Ground-state bootstrap of an anharmonic well in a magnetic field

A spinless particle of unit mass and charge moves in ℝ³, with ħ = 1, in a uniform field B = 2 along z. H = ½(p − A)² + V, with A = ½B(−y, x, 0) and
  V = (x² + y² + z²) + 0.25(x² + y² + z²)² + 0.5(x²y² + x²z² + y²z²) − xyz.
Bound the ground energy E₀ on both sides.

Bounds, including those on V and trial energies, are rounded outwards (lower ones down, upper ones up). Widths and growth factors come from the printed numbers, and keep two significant digits.

Expanded,
  H = 0.5p_x² + 0.5p_y² + 0.5p_z² − xp_y + yp_x + 0.25x⁴ + x²y² + x²z² + 0.25y⁴ + y²z² + 0.25z⁴ − xyz + 1.5x² + 1.5y² + z².
Means are averaged over the symmetries (x, y) → (−x, −y); (y, z) → (−y, −z) with complex conjugation; (x, y, z) → (y, −x, −z). The equations of motion are
  i[H, x] = p_x + y
  i[H, y] = p_y − x
  i[H, z] = p_z
  i[H, p_x] = p_y − x³ − 2xy² − 2xz² + yz − 3x
  i[H, p_y] = −p_x − 2x²y − y³ − 2yz² + xz − 3y
  i[H, p_z] = −2x²z − 2y²z − z³ + xy − 2z
and stationarity gives
  O = xp_x: ⟨p_x²⟩ + ⟨xp_y⟩ + ⟨yp_x⟩ − ⟨x⁴⟩ − 2⟨x²y²⟩ − 2⟨x²z²⟩ + ⟨xyz⟩ − 3⟨x²⟩ = 0
  O = yp_y: ⟨p_y²⟩ − ⟨xp_y⟩ − ⟨yp_x⟩ − 2⟨x²y²⟩ − ⟨y⁴⟩ − 2⟨y²z²⟩ + ⟨xyz⟩ − 3⟨y²⟩ = 0
  O = zp_z: ⟨p_z²⟩ − 2⟨x²z²⟩ − 2⟨y²z²⟩ − ⟨z⁴⟩ + ⟨xyz⟩ − 2⟨z²⟩ = 0
No operator lowers the ground energy, so ⟨O†[H, O]⟩ ≥ 0:
  O = x − iy: −⟨xp_y⟩ + ⟨yp_x⟩ + ⟨x²⟩ + ⟨y²⟩ + 1 ≥ 0
  O = p_x + ip_y: −⟨p_x²⟩ − ⟨p_y²⟩ + ⟨x³p_y⟩ − 2⟨x²yp_x⟩ + 2⟨xy²p_y⟩ + 2⟨xz²p_y⟩ − ⟨y³p_x⟩ − 2⟨yz²p_x⟩ + ⟨xzp_x⟩ − ⟨yzp_y⟩ + 3⟨xp_y⟩ − 3⟨yp_x⟩ + 2.5⟨x²⟩ + 2.5⟨y²⟩ + 2⟨z²⟩ + 3 ≥ 0
  O = p_x − ip_y: ⟨p_x²⟩ + ⟨p_y²⟩ − ⟨x³p_y⟩ + 2⟨x²yp_x⟩ − 2⟨xy²p_y⟩ − 2⟨xz²p_y⟩ + ⟨y³p_x⟩ + 2⟨yz²p_x⟩ − ⟨xzp_x⟩ + ⟨yzp_y⟩ − 3⟨xp_y⟩ + 3⟨yp_x⟩ + 2.5⟨x²⟩ + 2.5⟨y²⟩ + 2⟨z²⟩ + 3 ≥ 0
  O = p_x − ix: −⟨p_x²⟩ + ⟨xp_y⟩ − ⟨yp_x⟩ − ⟨x⁴⟩ − 2⟨x²y²⟩ − 2⟨x²z²⟩ + ⟨xyz⟩ − 1.5⟨x²⟩ + ⟨y²⟩ + ⟨z²⟩ + 2 ≥ 0
  O = p_z − iz: −⟨p_z²⟩ − 2⟨x²z²⟩ − 2⟨y²z²⟩ − ⟨z⁴⟩ + ⟨xyz⟩ + ⟨x²⟩ + ⟨y²⟩ − 0.5⟨z²⟩ + 1.5 ≥ 0
Products of x and p are Weyl-ordered.

The lowest Landau level and V ≥ −0.001, which a sum of squares proves, give E₀ ≥ 0.999. With mixed moments, H equals 2.61 + Σ v†Gv, where the positive pivots of G's Gaussian elimination show that it is a sum of squares:
  v = (z², y², x², 1), G = [0.25, 0.24715, 0.24715, −0.2015; 0.24715, 0.25, 0.2469, −0.2015; 0.24715, 0.2469, 0.25, −0.2015; −0.2015, −0.2015, −0.2015, 0.1763], pivots ≈ 0.25, 0.0057, 0.0045, 0.013
    v†Gv = 0.25x⁴ + 0.4938x²y² + 0.4943x²z² + 0.25y⁴ + 0.4943y²z² + 0.25z⁴ − 0.403x² − 0.403y² − 0.403z² + 0.1763
  v = (p_z, ixy, iz), G = [0.5, 0.0995, −0.8369; 0.0995, 0.5062, −0.1668; −0.8369, −0.1668, 1.403], pivots ≈ 0.50, 0.49, 0.0022
    v†Gv = 0.5p_z² + 0.5062x²y² − 0.3336xyz + 1.403z² − 0.8369
  v = (p_y, ip_x, yz, ixz, iy, x), G = [0.5, −0.2563, 0, 0.0853, −0.9747, −0.5; −0.2563, 0.5, −0.0853, 0, 0.5, 0.9747; 0, −0.0853, 0.5057, −0.0101, −0.0001, −0.1666; 0.0853, 0, −0.0101, 0.5057, −0.1666, −0.0001; −0.9747, 0.5, −0.0001, −0.1666, 1.903, 0.9754; −0.5, 0.9747, −0.1666, −0.0001, 0.9754, 1.903], pivots ≈ 0.50, 0.37, 0.49, 0.49, 0.0029, 0.0029
    v†Gv = 0.5p_x² + 0.5p_y² − xp_y + yp_x + 0.5057x²z² + 0.5057y²z² − 0.6664xyz + 1.903x² + 1.903y² − 1.9494
So E₀ ≥ 2.61.

By themselves, squares O†O with O above weight 2 add nothing, since their leading terms can't cancel. They count in the rows that impose both ⟨O†O⟩ ≥ 0 and ⟨O†[H, O]⟩ ≥ 0. The weights are 1 for x, y and z and 2 for each momentum. The table has the least and greatest ⟨H⟩ that the constraints allow, for all O up to a weight, from exactly checked semidefinite duals. The width between them is relative to E₀ − min V ≈ 2.81.

constraints | free moments | lower | upper | width | seconds
squares only | 12 | 2.62 | none | — | 0.04
both, weight 2 | 13 | 2.62 | 3.11 | 0.17 | 0.08
both, weight 3 | 34 | 2.81182 | 2.8210 | 0.0033 | 0.3
both, weight 4 | 70 | 2.8124408 | 2.812481 | 1.4×10⁻⁵ | 2
both, weight 5 | 138 | 2.81244253 | 2.81244255 | 7.1×10⁻⁹ | 20

A trial state with 24 oscillator states a mode gives E₀ ≤ 2.81244254. With constraints left out at weight 3, each bound's distance from the opposite end of the best interval, [2.81244253, 2.81244254], grows by the factor in brackets:

restriction | lower | upper
momenta appear in no product | 2.8074 (×8.1) | 3.05 (×28)
no O above weight 2 mixes variables | 2.721 (×150) | 2.95 (×16)
⟨O†[H, O]⟩ ≥ 0 only to weight 2, stationarity kept | 2.62 (×310) | 3.11 (×35)
⟨O†O⟩ only to weight 2 | 2.62 (×310) | 3.10 (×34)

With ⟨H⟩ at most the trial state's energy, the constraints bound other means, beside uncertified values.

mean of | certified at weight 3 | an optimum with squares only
L = xp_y − yp_x | [0.0003, 0.0014] | 0 within 10⁻⁴
x² + y² | [0.4658, 0.4672] | 0.51
(x² + y²)² | [0.4232, 0.4293] | 0.42

The trial states (x + iy)ᵐ exp(−(x² + y²)/4v − z²/1.04) have energies
  m = 0: 0.25/v + 102891/130000 + 3.52v + 2.5v² ≤ 2.821 at v = 0.23
  m = 1: 0.5/v − 27109/130000 + 7.04v + 7.5v² ≤ 3.976 at v = 0.22
At B = 0, weight 3 and a trial state put the ground energy in [2.56604, 2.56692], so the diamagnetic shift is in [0.245522, 0.246403]. In other fields, at weight 3:

B | E₀ | ⟨xp_y − yp_x⟩
1 | [2.630, 2.642] | [−0.0014, 0.0034]
3 | [3.0870, 3.0941] | [−0.0001, 0.0039]
4 | [3.4290, 3.4344] | [0.0002, 0.0036]